Ground state of 24 particles with the Coulomb repulsion 1/r on a cone

24 identical classical particles lie on the cone z = ρ, ρ ≤ 1 (ρ is the distance from the z axis). Each of the 276 pairs adds v = 1/r, with r the straight-line distance. Enclose the lowest energy E₀ over all configurations.

Bounds, including the cost of any other n, are rounded outwards (lower ones down, upper ones up). Gaps come from the printed bounds.

The tangent in r² at r = 1.44 gives v ≥ 1.0416 − 0.16745r² (rounded outwards). All points lie in a ball of squared radius 1, so Σ_pairs r² ≤ 576, and E₀ ≥ 191.0. A regular 24-gon at ρ = 1 has the distances 0.261, 0.518, 0.765, 1, 1.218, 1.414, 1.587, 1.732, 1.848, 1.932, 1.983, 2. Unrounded, they give v = 3.83, 1.93, 1.31, 1.00, 0.821, 0.707, 0.630, 0.577, 0.541, 0.518, 0.504, 0.500, so E₀ ≤ 302.9.

The best of 600 numerical descents (point group Cs), with its particles grouped by place on the meridian, and with distances and energies from the unrounded positions:
particles | ρ | z | azimuths φ (°) | nearest r | Σv within
1 | 0 | 0 | – | 0.373 | 0
1 | 0.263 | 0.263 | 201 | 0.373 | 0
3 | 0.522 | 0.522 | 21 89 313 | 0.581 | 4.47899
2 | 0.604 | 0.604 | 157 245 | 0.567 | 1.19219
17 | 1 | 1 | 0 21 42 63 84 105 126 147 169 190 211 233 255 276 297 318 339 | 0.36 to 0.37 | 136.08839
Pairs between rows add 2.68404 (1 with 2), 4.06032 (1 with 3), 2.34093 (1 with 4), 12.02082 (1 with 5), 3.99660 (2 with 3), 3.52825 (2 with 4), 13.66037 (2 with 5), 6.82750 (3 with 4), 47.02884 (3 with 5), 32.83078 (4 with 5). The total, verified and rounded up, gives E₀ ≤ 270.739.

Let K(x, x′) = Σ_m K_m(s, s′) cos m(φ − φ′), s being the place on the meridian. If each K_m is a positive semidefinite form in a few functions of s, then Σ_ij K, with i = j included, is a sum of squares. Subtracting it and sharing the one-body terms among the pairs gives E₀ ≥ 276 min [v − 2K(x, x′) + W(x) + W(x′)] with W = −K(x, x)/23. With functions adapted to the trial configuration above, a semidefinite program picks K at sampled positions, and the minimum is then bounded rigorously on small cells that cover all positions. Its dual, the relaxed optimum, is a pair distribution that no configuration need have. The table gives its (uncertified) particle count and mean z in zones cut midway between the rows above. Gaps are relative to 24a|v′(a)| = 65.8, with a = 0.365 the median nearest distance.
functions for m = 0, 1, … | relaxed optimum | lower bound | gap | seconds
4 2 2 1 | 1.64 at ≈0, 0.06 at 0.26, 0.28 at 0.54, 0.11 at 0.69, 21.91 at 1 | 235.6 | 53% | 4.5
5 3 3 2 1 1 1 | 1.28 at ≈0, 0.5 at 0.31, 2.49 at 0.47, 0.48 at 0.58, 19.25 at 1 | 258.8 | 18% | 4.9
7 5 4 4 3 2 2 1 1 1 1 | 1.12 at ≈0, 0.87 at 0.34, 2.54 at 0.47, 1.47 at 0.61, 18 at 1 | 268.40 | 3.6% | 5.5
9 7 7 6 5 5 4 4 3 3 2 1 1 1 1 | 1.01 at ≈0, 0.92 at 0.29, 2.61 at 0.5, 1.97 at 0.58, 17.49 at 1 | 270.523 | 0.33% | 8.2
12 10 10 9 8 7 7 6 6 5 5 4 4 3 2 2 2 1 1 1 1 | 1 at ≈0, 0.96 at 0.28, 2.8 at 0.51, 1.89 at 0.59, 17.35 at 1 | 270.621 | 0.18% | 16

A harmonic costs nothing on a thin ring where its own sum vanishes. On the trial's largest row, the unrounded angles give Σ_ij cos m(φ − φ′) = 0.01, 0.0002, 0.01, 0.01, 0.004, 3×10⁻⁵, 0.0001, 0.0003, 0.0005, 0.0004, 2×10⁻⁵, 0.03, 0.06, 0.11 for m = 1 to 14. Of the best kernel's gap of 0.118 (with shares from unrounded values), 27% is the trial's Σ_ij K, led by m = 0 (18%) and m = 3 (4%). Passing from sampled positions to whole cells loses 49%, and the rest is pairs above the minimum.

The number n of particles with z < 0.8125 is 7 in the trial and 6.65 in the best kernel's relaxed optimum. Once n is fixed, pairs with two, one or no particles there can have separate minima. For n = 7 a new kernel gives 21 × 0.964884 + 119 × 0.99858 + 136 × 0.967684 ≥ 270.698. One more kernel is made for n = 0 to 6 together and one for n = 8 to 24 together (47 s in all), and each n takes the best bound from any kernel, the earlier ones included:
n | E, at least
0 to 4 | 271.327
5 | 271.177
6 | 270.787
7 | 270.698
8 | 271.305
9 | 272.238
10 to 24 | 273.173
Every ground state thus has n = 7, and any other n costs at least 0.048 more. In all, 270.698 ≤ E₀ ≤ 270.739, a gap of 0.062% against the tangent's 121%.